Building a superpotential for the Morse potential in two dimensions, one function at a time

In the continuum in two dimensions, H = −∇² + V(r) (ħ = 1, mass ½), with V(r) = 300(12e^(−2r) − 2e^(−r)). Bound the lowest level E with m = 0 and with |m| = 1 by factorizing H. Errors are relative to the binding energy.

Bounds are rounded outwards (lower ones down, upper ones up). Errors come from the printed numbers, unless stated otherwise.

For m = 0 and any φ(r), let A = d/dr − 1/(2r) + φ. On reduced radial functions H = A†A + L, where L = V + φ′ + φ/r − φ², so E ≥ inf L (Barta), as A†A ≥ 0. If the solution of Au = 0 has a finite norm and energy, it gives the upper bound ⟨L⟩. Maximizing inf L is a convex problem. Of 27 candidate terms, each step adds the one that does best and can be rounded and proved in interval arithmetic, with near ties going to the shorter formula. A few of the others, picked by rank, are compared with it, using unrounded and uncertified optima. The tables give each step's bounds, L at a few radii, and the time to round and prove the lower bound. Errors are measured from the middle of the node count's interval.

1. Alone, r e^(−2r) leaves an error of 22%. Using r/√(100 + r²) instead would make it about the same, and using r/(100 + r²) instead would make it about the same. With φ = −34r e^(−2r), L = −600e^(−r) + 3532e^(−2r) + 68r e^(−2r) − 1156r²e^(−4r) ≥ −24.7, tightest at r ≈ 2.5.
2. Adding r/(100 + r²) removes 85% of the error. That gain would be 99.8% as large with r e^(−0.01r²), 85% with 1/(10 + r) and under 1% with 1/r. With φ = −130r e^(−2r) + 87r/(100 + r²), L = 174/(100 + r²) − 600e^(−r) − 7743r²/(100 + r²)² + 3340e^(−2r) + 260r e^(−2r) + 22620r²e^(−2r)/(100 + r²) − 16900r²e^(−4r) ≥ −20.96, tightest at r ≈ 2.6. Here u = √r (100 + r²)^(−87/2) exp(−32.5e^(−2r) − 65r e^(−2r)).
3. Adding e^(−2r) removes 45% of the error. That gain would be 64% as large with r e^(−0.25r²), under 1% with 1/(5 + r) and under 1% with 1/r. With φ = −166r e^(−2r) + 91.8r/(100 + r²) + 52e^(−2r), L = 183.6/(100 + r²) − 600e^(−r) − 8610.84r²/(100 + r²)² + 52e^(−2r)/r + 3164e^(−2r) + 332r e^(−2r) − 9547.2r e^(−2r)/(100 + r²) + 30477.6r²e^(−2r)/(100 + r²) − 2704e^(−4r) + 17264r e^(−4r) − 27556r²e^(−4r) ≥ −20.66, tightest at r ≈ 2.5 and 10.
4. Adding r e^(−0.01r²) removes 40% of the error. That gain would be 95% as large with r/√(100 + r²). The term r/(100 + r²) drops out. With φ = −182r e^(−2r) + 75.6e^(−2r) + r e^(−0.01r²), L = 2e^(−0.01r²) − 0.02r²e^(−0.01r²) − r²e^(−0.02r²) − 600e^(−r) + 75.6e^(−2r)/r + 3084.8e^(−2r) + 364r e^(−2r) − 151.2r e^(−r(2 + 0.01r)) + 364r²e^(−r(2 + 0.01r)) − 5715.36e^(−4r) + 27518.4r e^(−4r) − 33124r²e^(−4r) ≥ −20.51, tightest at r ≈ 1.7 and 2.7.
5. Adding r e^(−0.25r²) removes 58% of the error. That gain would be 75% as large with r e^(−0.1r). With φ = −173r e^(−2r) + 75e^(−2r) + 1.055r e^(−0.01r²) − 0.58r e^(−0.25r²), φ′ = 173(2r − 1)e^(−2r) − 150e^(−2r) + 0.0211(50 − r²)e^(−0.01r²) + 0.29(r² − 2)e^(−0.25r²) and L ≥ −20.381, tightest at r ≈ 2.6.

A validated node count gives −20.2876 < E < −20.2875.
step | lower | error | upper | error | L(2) | L(2.3) | L(2.6) | L(3) | L(4) | time
1 | −24.7 | 22% | u ∉ L² | – | −15.6 | −23.7 | −24.3 | −20.7 | −9.7 | 20 ms
2 | −20.96 | 3.3% | −20.237 | 0.25% | −18.44 | −20.22 | −20.95 | −20.23 | −16.21 | 50 ms
3 | −20.66 | 1.8% | −20.249 | 0.19% | −20.22 | −20.51 | −20.65 | −19.99 | −16.88 | 0.1 s
4 | −20.51 | 1.1% | u ∉ L² | – | −20.12 | −20.21 | −20.48 | −20.28 | −18.20 | 0.1 s
5 | −20.381 | 0.46% | u ∉ L² | – | −20.352 | −20.322 | −20.380 | −20.223 | −19.10 | 0.2 s

Refitting without one term multiplies the final unrounded error by 19 (r e^(−2r)), 1.8 (e^(−2r)), 28 (r e^(−0.01r²)) and 2.4 (r e^(−0.25r²)). At step 3 the dual optimum (uncertified), the lowest-energy distribution that these terms can't rule out, puts probabilities 0.015, 0.923 and 0.062 at r ≈ 1.63, 2.52 and 10.1. Its ⟨r⟩ ≈ 2.98 and ⟨V⟩ ≈ −22.7 compare with the true 2.65 and −22.5.

For |m| = 1, L = V + φ′ + 3φ/r − φ².

1. Alone, r/√(100 + r²) leaves an error of 21%. Using r/(100 + r²) instead would make it about the same, and using r e^(−0.01r²) instead would make it about the same. With φ = 3r/√(100 + r²), L = 12/√(100 + r²) − 9r²/(100 + r²) − 600e^(−r) − 3r²/(100 + r²)^(3/2) + 3600e^(−2r) ≥ −24.4, tightest at r ≈ 2.5. Here u = r^(3/2) exp(−3√(100 + r²)).
2. Adding r e^(−2r) removes 38% of the error. That gain would be 49% as large with r e^(−0.25r²). With φ = 4.7r/√(100 + r²) − 75r e^(−2r), L = 18.8/√(100 + r²) − 22.09r²/(100 + r²) − 600e^(−r) − 4.7r²/(100 + r²)^(3/2) + 3300e^(−2r) + 150r e^(−2r) + 705r²e^(−2r)/√(100 + r²) − 5625r²e^(−4r) ≥ −22.8, tightest at r ≈ 2.5. Here u = r^(3/2) exp(−4.7√(100 + r²) − 18.75e^(−2r) − 37.5r e^(−2r)).
3. Adding r e^(−0.01r²) removes 79% of the error. That gain would be 99% as large with r/(100 + r²). With φ = 2r/√(100 + r²) − 124r e^(−2r) + 0.8r e^(−0.01r²), φ′ = 200/(100 + r²)^(3/2) + 124(2r − 1)e^(−2r) + 0.016(50 − r²)e^(−0.01r²) and L ≥ −20.7, tightest at r ≈ 2.7.

A validated node count gives −20.1376 < E < −20.1375.
step | lower | error | upper | error | L(2) | L(2.3) | L(2.6) | L(3) | L(4) | time
1 | −24.4 | 21% | 19.4 | 196% | −14.4 | −23.3 | −24.1 | −20.6 | −9.9 | 30 ms
2 | −22.8 | 13% | −18.4 | 8.6% | −16.8 | −22.2 | −22.4 | −19.4 | −10.7 | 60 ms
3 | −20.7 | 2.8% | −20.108 | 0.15% | −18.30 | −19.95 | −20.68 | −20.20 | −17.30 | 0.1 s

At step 3 the dual optimum (uncertified), the lowest-energy distribution that these terms can't rule out, puts probabilities 0.0096, 0.9870 and 0.0034 at r ≈ 1.20, 2.64 and 8.32. Its ⟨r⟩ ≈ 2.65 and ⟨V⟩ ≈ −22.8 compare with the true 2.65 and −22.5.

These factorizations alone put the excitation energy below 0.28.